Ground-state bootstrap of an anharmonic well in a magnetic field

A spinless particle of unit mass and charge moves in ℝ³, with ħ = 1, in a uniform field B = 1 along z. H = ½(p − A)² + V, with A = ½B(−y, x, 0) and
  V = (x² + y² + z²) + 0.1(x² + y² + z²)² + (x²y² + x²z² + y²z²) − 0.5x² − xyz.
Bound the ground energy E₀ on both sides.

Bounds, including those on V and trial energies, are rounded outwards (lower ones down, upper ones up). Widths and growth factors come from the printed numbers, and keep two significant digits.

Expanded,
  H = 0.5p_x² + 0.5p_y² + 0.5p_z² − 0.5xp_y + 0.5yp_x + 0.1x⁴ + 1.2x²y² + 1.2x²z² + 0.1y⁴ + 1.2y²z² + 0.1z⁴ − xyz + 0.625x² + 1.125y² + z².
Means are averaged over the symmetries (x, y) → (−x, −y); (y, z) → (−y, −z) with complex conjugation. The equations of motion are
  i[H, x] = p_x + 0.5y
  i[H, y] = p_y − 0.5x
  i[H, z] = p_z
  i[H, p_x] = 0.5p_y − 0.4x³ − 2.4xy² − 2.4xz² + yz − 1.25x
  i[H, p_y] = −0.5p_x − 2.4x²y − 0.4y³ − 2.4yz² + xz − 2.25y
  i[H, p_z] = −2.4x²z − 2.4y²z − 0.4z³ + xy − 2z
and stationarity gives
  O = xy: ⟨xp_y⟩ + ⟨yp_x⟩ − 0.5⟨x²⟩ + 0.5⟨y²⟩ = 0
  O = xp_x: ⟨p_x²⟩ + 0.5⟨xp_y⟩ + 0.5⟨yp_x⟩ − 0.4⟨x⁴⟩ − 2.4⟨x²y²⟩ − 2.4⟨x²z²⟩ + ⟨xyz⟩ − 1.25⟨x²⟩ = 0
  O = yp_y: ⟨p_y²⟩ − 0.5⟨xp_y⟩ − 0.5⟨yp_x⟩ − 2.4⟨x²y²⟩ − 0.4⟨y⁴⟩ − 2.4⟨y²z²⟩ + ⟨xyz⟩ − 2.25⟨y²⟩ = 0
  O = zp_z: ⟨p_z²⟩ − 2.4⟨x²z²⟩ − 2.4⟨y²z²⟩ − 0.4⟨z⁴⟩ + ⟨xyz⟩ − 2⟨z²⟩ = 0
No operator lowers the ground energy, so ⟨O†[H, O]⟩ ≥ 0:
  O = x − iy: −⟨xp_y⟩ + ⟨yp_x⟩ + 0.5⟨x²⟩ + 0.5⟨y²⟩ + 1 ≥ 0
  O = p_x + ip_y: −0.5⟨p_x²⟩ − 0.5⟨p_y²⟩ + 0.4⟨x³p_y⟩ − 2.4⟨x²yp_x⟩ + 2.4⟨xy²p_y⟩ + 2.4⟨xz²p_y⟩ − 0.4⟨y³p_x⟩ − 2.4⟨yz²p_x⟩ + ⟨xzp_x⟩ − ⟨yzp_y⟩ + 1.25⟨xp_y⟩ − 2.25⟨yp_x⟩ + 1.8⟨x²⟩ + 1.8⟨y²⟩ + 2.4⟨z²⟩ + 1.75 ≥ 0
  O = p_x − ip_y: 0.5⟨p_x²⟩ + 0.5⟨p_y²⟩ − 0.4⟨x³p_y⟩ + 2.4⟨x²yp_x⟩ − 2.4⟨xy²p_y⟩ − 2.4⟨xz²p_y⟩ + 0.4⟨y³p_x⟩ + 2.4⟨yz²p_x⟩ − ⟨xzp_x⟩ + ⟨yzp_y⟩ − 1.25⟨xp_y⟩ + 2.25⟨yp_x⟩ + 1.8⟨x²⟩ + 1.8⟨y²⟩ + 2.4⟨z²⟩ + 1.75 ≥ 0
  O = p_x − ix: −⟨p_x²⟩ + 0.5⟨xp_y⟩ − 0.5⟨yp_x⟩ − 0.4⟨x⁴⟩ − 2.4⟨x²y²⟩ − 2.4⟨x²z²⟩ + ⟨xyz⟩ − 0.65⟨x²⟩ + 1.2⟨y²⟩ + 1.2⟨z²⟩ + 1.125 ≥ 0
  O = p_z − iz: −⟨p_z²⟩ − 2.4⟨x²z²⟩ − 2.4⟨y²z²⟩ − 0.4⟨z⁴⟩ + ⟨xyz⟩ + 1.2⟨x²⟩ + 1.2⟨y²⟩ − 1.4⟨z²⟩ + 1.5 ≥ 0
Products of x and p are Weyl-ordered.

The lowest Landau level and V ≥ −0.001, which a sum of squares proves, give E₀ ≥ 0.499. With mixed moments, H equals 2.1 + Σ v†Gv, where the positive pivots of G's Gaussian elimination show that it is a sum of squares:
  v = (z², y², x², 1), G = [0.1, 0.095, 0.095, −0.1; 0.095, 0.1, 0.0969, −0.1025; 0.095, 0.0969, 0.1, −0.1005; −0.1, −0.1025, −0.1005, 0.127], pivots ≈ 0.10, 0.0098, 0.0052, 0.021
    v†Gv = 0.1x⁴ + 0.1938x²y² + 0.19x²z² + 0.1y⁴ + 0.19y²z² + 0.1z⁴ − 0.201x² − 0.205y² − 0.2z² + 0.127
  v = (p_z, ixy, iz), G = [0.5, 0.124, −0.774; 0.124, 1.0062, −0.193; −0.774, −0.193, 1.2], pivots ≈ 0.50, 0.98, 0.0018
    v†Gv = 0.5p_z² + 1.0062x²y² − 0.386xyz + 1.2z² − 0.774
  v = (p_y, ip_x, yz, ixz, iy, x), G = [0.5, −0.172, 0, 0.117, −0.812, −0.25; −0.172, 0.5, −0.09, 0, 0.25, 0.641; 0, −0.09, 1.01, −0.008, 0.006, −0.114; 0.117, 0, −0.008, 1.01, −0.193, −0.008; −0.812, 0.25, 0.006, −0.193, 1.33, 0.37; −0.25, 0.641, −0.114, −0.008, 0.37, 0.826], pivots ≈ 0.50, 0.44, 0.99, 0.98, 0.0094, 0.0022
    v†Gv = 0.5p_x² + 0.5p_y² − 0.5xp_y + 0.5yp_x + 1.01x²z² + 1.01y²z² − 0.614xyz + 0.826x² + 1.33y² − 1.453
So E₀ ≥ 2.1.

By themselves, squares O†O with O above weight 2 add nothing, since their leading terms can't cancel. They count in the rows that impose both ⟨O†O⟩ ≥ 0 and ⟨O†[H, O]⟩ ≥ 0. The weights are 1 for x, y and z and 2 for each momentum. The table has the least and greatest ⟨H⟩ that the constraints allow, for all O up to a weight, from exactly checked semidefinite duals. The width between them is relative to E₀ − min V ≈ 2.44.

constraints | free moments | lower | upper | width | seconds
squares only | 21 | 2.12 | none | — | 0.02
both, weight 2 | 19 | 2.12 | 3.07 | 0.39 | 0.05
both, weight 3 | 53 | 2.4378 | 2.458 | 0.0083 | 0.2
both, weight 4 | 117 | 2.4393662 | 2.43952 | 6.3×10⁻⁵ | 3
both, weight 5 | 238 | 2.43937537 | 2.43937562 | 1.0×10⁻⁷ | 44

A trial state with 24 oscillator states a mode gives E₀ ≤ 2.43937541. With constraints left out at weight 3, each bound's distance from the opposite end of the best interval, [2.43937537, 2.43937541], grows by the factor in brackets:

restriction | lower | upper
momenta appear in no product | 2.4332 (×3.9) | 2.84 (×22)
no O above weight 2 mixes variables | 2.19 (×160) | 2.91 (×25)
⟨O†[H, O]⟩ ≥ 0 only to weight 2, stationarity kept | 2.12 (×200) | 3.07 (×34)
⟨O†O⟩ only to weight 2 | 2.12 (×200) | 3.06 (×33)

With ⟨H⟩ at most the trial state's energy, the constraints bound other means, beside uncertified values.

mean of | certified at weight 3 | an optimum with squares only
L = xp_y − yp_x | [0.0024, 0.0050] | 0.0062
x² + y² | [0.5599, 0.5641] | 0.70
x² − y² | [0.0478, 0.0520] | 0.093
(x² + y²)² | [0.612, 0.635] | 0.71

The trial states (x + iy)ᵐ exp(−(x² + y²)/4v − z²/1.04) have energies
  m = 0: 0.25/v + 247341/325000 + 2.374v + 1.8v² ≤ 2.460 at v = 0.27
  m = 1: 0.5/v + 84841/325000 + 4.748v + 5.4v² ≤ 3.784 at v = 0.26
At B = 0, weight 3 and a trial state put the ground energy in [2.3670, 2.3688], so the diamagnetic shift is in [0.07057, 0.07238]. In other fields, at weight 3:

B | E₀ | ⟨xp_y − yp_x⟩
0.5 | [2.385, 2.406] | [−0.003, 0.009]
1.5 | [2.522, 2.542] | [0.001, 0.014]
2 | [2.636, 2.653] | [0.003, 0.017]